Bounds on ground-state correlations in the Hubbard model on a chain with four-rings and five sites per cell at n = 1

Spin-½ electrons move on an infinite one-dimensional lattice with sites A, B, C, D and E in each cell. Each cell's bonds, with the far end's cell offset in brackets, are of three types:
  α: A–B, A–D
  β: B–C, B–E, C–D, D–E
  γ: E–C(1)
Coordination numbers are 2 for A, and 3 for B, C, D and E.

  H = −Σ_bonds t T_ij + Σ_sites (U/2) q_i²,

with T_ij = Σ_σ (c†_iσ c_jσ + h.c.) and q_i = n_i − 1. Here t = 1 and U = 10. There is n = 1 electron per site, and e is the ground-state energy per site. What can be proved about ⟨q(A0)²⟩ and ⟨S(E0)·S(C1)⟩, with S_i the spin at i, and about other local means, in any ground state averaged over the translations and point symmetries of H? Sites are named by position, so B1 is site B of cell 1.

Bounds and proved ranges are rounded outwards (lower ends down, upper ends up). Percentages and ratios come from the printed numbers.

Averaging also over spin rotations and the particle–hole symmetry changes none of the means bounded here. The state's expectation values (moments) have the given density, and obey four more kinds of constraint. Minimizing and maximizing a mean over all symmetric moments that do so is a semidefinite program, whose dual certifies the range.

Positivity: ⟨O†O⟩ ≥ 0 for every O on one bond, and for all linear combinations of the following. Operators are taken from windows: those of radius 0 to 2, counted in bonds, around the sites B0 C0 hold 2, 6 and 9 sites. The largest supplies c_i; b_i. That of radius 1 supplies S_i; {n_i, n_i²}; c_i c_i; c†_i c_j; c_i c_j; q_i c_j; S_i c_j; c†_i c_j c_j; S_i S_j; S_i c_l; q_i c_l; S_i b_j. Here a pair i, j is a bond; l is two bonds from i; b_iσ = (2n_i,−σ − 1)c_iσ. Adjoints and all spin components are included. Positivity is also imposed for all O on the sites A0 B0 D0, B0 C0 D0, A0 B0 C0, B0 C0 E0 and B0 E0 C1. These involve 666 moments and give e ≥ −0.3497.

Energy: a ground state lies below every trial state. Uncorrelated sites, filled at random so as to minimize just the on-site terms, have energy 0. A Hartree–Fock state in a doubled cell (local spins up to 0.48, hardly any net spin) gives e ≤ −0.2703. Matrix-product states of bond dimension 16, 40 and 100 give e ≤ −0.3252, −0.3304 and −0.3306. So the moments' energy is held below −0.3306.

Stationarity: ⟨[H, O]⟩ = 0 for every number-conserving O. A search among O of low degree gave 30 independent equations with no new moments, raising the bound to −0.3486. Of five simple examples, the three most violated without stationarity follow. We write P_ij = c†_i↑ c†_i↓ c_j↓ c_j↑ + h.c., X_ij = Σ_σ (c†_iσ c_jσ + h.c.)(n_i,−σ − ½), Y_ij = Σ_σ (c†_iσ c_jσ + h.c.)(n_i,−σ − n_j,−σ)², S_ij = ½ c†_i σ c_j + h.c. (σ being the Pauli matrices) and R_kij = c†_k↑ c†_k↓ (c_i↓ c_j↑ + c_j↓ c_i↑) + h.c.
O = Σ_σ (n_i,−σ − ½) c†_iσ c_jσ − h.c., with i = A0, j = B0, gives after merging equivalent terms
  −1 + 2⟨q(A0)²⟩ − ⟨q(A0) q(B0)⟩ + 4⟨S(A0)·S(B0)⟩ + 2⟨P(A0,B0)⟩ + 5⟨Y(A0,B0)⟩ + 2⟨X(A0,C0)⟩ − 0.5⟨q(A0) T(B0,D0)⟩ + 2⟨S(A0)·S(B0,D0)⟩ + ⟨R(A0,B0,D0)⟩ = 0.
From the best trial state's unrounded means these terms are about −1.00, 0.09, 0.02, −1.71, 0.04, 2.35, 0.07, 0.02, 0.08 and 0.04, which cancel to two decimals. Without stationarity, the moments found at the lowest and highest ⟨q(A0)²⟩ make it −1.14 and 1.18.
O = Σ_σ (n_i,−σ − ½) c†_iσ c_jσ − h.c., with i = B0, j = A0, gives after merging equivalent terms
  −1 + 2⟨q(B0)²⟩ − ⟨q(A0) q(B0)⟩ + 4⟨S(A0)·S(B0)⟩ + 2⟨P(A0,B0)⟩ + 5⟨Y(A0,B0)⟩ + ⟨X(B0,D0)⟩ − ⟨q(B0) T(A0,C0)⟩ + 4⟨S(B0)·S(A0,C0)⟩ + 2⟨R(B0,A0,C0)⟩ = 0.
From the best trial state's unrounded means these terms are about −1.000, 0.118, 0.021, −1.711, 0.042, 2.348, 0.057, 0.038, 0.011 and 0.076, which cancel to three decimals. Without stationarity, the moments found at the lowest and highest ⟨q(A0)²⟩ make it −1.14 and 1.13.
O = Σ_σ (n_i,−σ − ½) c†_iσ c_jσ − h.c., with i = C1, j = E0, gives after merging equivalent terms
  −1 + 2⟨q(E0)²⟩ + 2⟨X(C1,B0)⟩ − ⟨q(E0) q(C1)⟩ + 4⟨S(E0)·S(C1)⟩ + 2⟨P(E0,C1)⟩ + 5⟨Y(E0,C1)⟩ − ⟨q(C1) T(E0,B1)⟩ + 4⟨S(C1)·S(E0,B1)⟩ + 2⟨R(C1,E0,B1)⟩ = 0.
From the best trial state's unrounded means these terms are about −1.000, 0.120, 0.029, 0.021, −1.396, 0.043, 2.224, 0.037, −0.153 and 0.075, which cancel to three decimals. Without stationarity, the moments found at the lowest and highest ⟨q(A0)²⟩ make it −0.04 and −0.03.

Stability: the state is a ground state of H − μN for some chemical potential μ, so ⟨O†[H − μN, O]⟩ ≥ 0. This is imposed for linear combinations of one-site operators from the window of radius 1. Particle–hole symmetry allows μ = 0, so they may add or remove particles. For Hermitian O it is the sum rule ⟨[O, [H, O]]⟩ ≥ 0:
  O = q(A0) gives 2⟨T(A0,B0)⟩ ≥ 0.

The table has the proved ranges as constraints are added, and then as some are weakened again.
constraints | ⟨q(A0)²⟩ | ⟨S(E0)·S(C1)⟩ | seconds
single bonds and energy | 0.0000 to 0.8333 | −0.750 to 0.250 | 0.1
positivity and energy | 0.0139 to 0.0908 | −0.596 to −0.156 | 3
+ stationarity | 0.0326 to 0.0647 | −0.588 to −0.168 | 3
+ stability | 0.0326 to 0.0622 | −0.588 to −0.168 | 3
all four, with the mean-field ceiling −0.2703 | 0.0068 to 0.0841 | −0.700 to 0.235 | 3
no energy ceiling | 0.0000 to 0.0953 | −0.707 to 0.250 | 3
no energy ceiling and no stability | 0.0000 to 1.0000 | −0.714 to 0.250 | 3
For ⟨q(A0)²⟩, stationarity narrows the range by 58%, and stability then narrows it by 7.8%. With no ceiling it is 3.2 times as wide, and there stability cuts 90% of the range. For ⟨S(E0)·S(C1)⟩, stationarity narrows the range by 4.5%. With no ceiling it is 2.3 times as wide.

With all constraints, the proved ranges are these, beside uncertified values.
mean | bonds apart | proved range | best trial state | mean field
⟨q(A0)²⟩ | 0 | 0.0326 to 0.0622 | 0.0441 | 0.0362
⟨q(B0)²⟩ | 0 | 0.054 to 0.074 | 0.059 | 0.053
⟨q(C0)²⟩ | 0 | 0.054 to 0.087 | 0.060 | 0.054
⟨T(B0,C0)⟩ | 1 | 0.349 to 0.490 | 0.411 | 0.370
⟨T(E0,C1)⟩ | 1 | 0.351 to 0.714 | 0.471 | 0.385
⟨T(A0,B0)⟩ | 1 | 0.358 to 0.529 | 0.475 | 0.373
⟨S(E0)·S(C1)⟩ | 1 | −0.588 to −0.168 | −0.349 | −0.237
⟨S(B0)·S(C0)⟩ | 1 | −0.427 to −0.207 | −0.327 | −0.236
⟨S(A0)·S(B0)⟩ | 1 | −0.469 to −0.241 | −0.428 | −0.241
⟨S(E0)·S(B1)⟩ | 2 | −0.083 to 0.226 | 0.140 | 0.223
⟨S(C0)·S(E0)⟩ | 2 | −0.073 to 0.227 | 0.178 | 0.223
⟨S(B0)·S(D0)⟩ | 2 | 0.050 to 0.224 | 0.221 | 0.224
⟨q(A0) q(B0)⟩ | 1 | −0.029 to −0.013 | −0.021 | −0.017
⟨q(B0) q(C0)⟩ | 1 | −0.026 to −0.012 | −0.018 | −0.017
⟨q(E0) q(C1)⟩ | 1 | −0.044 to −0.006 | −0.021 | −0.019
⟨P(B0,C0)⟩ | 1 | 0.011 to 0.026 | 0.018 | 0.017

The sign of the spin correlation is antiferromagnetic for ⟨S(E0)·S(C1)⟩, ⟨S(B0)·S(C0)⟩ and ⟨S(A0)·S(B0)⟩, and ferromagnetic for ⟨S(B0)·S(D0)⟩, and left open for ⟨S(E0)·S(B1)⟩ and ⟨S(C0)·S(E0)⟩. The ranges exclude the mean-field value of ⟨q(B0)²⟩. The energy itself is known to 5.4% of the 0.3306 gained over the uncorrelated sites: −0.3486 ≤ e ≤ −0.3306.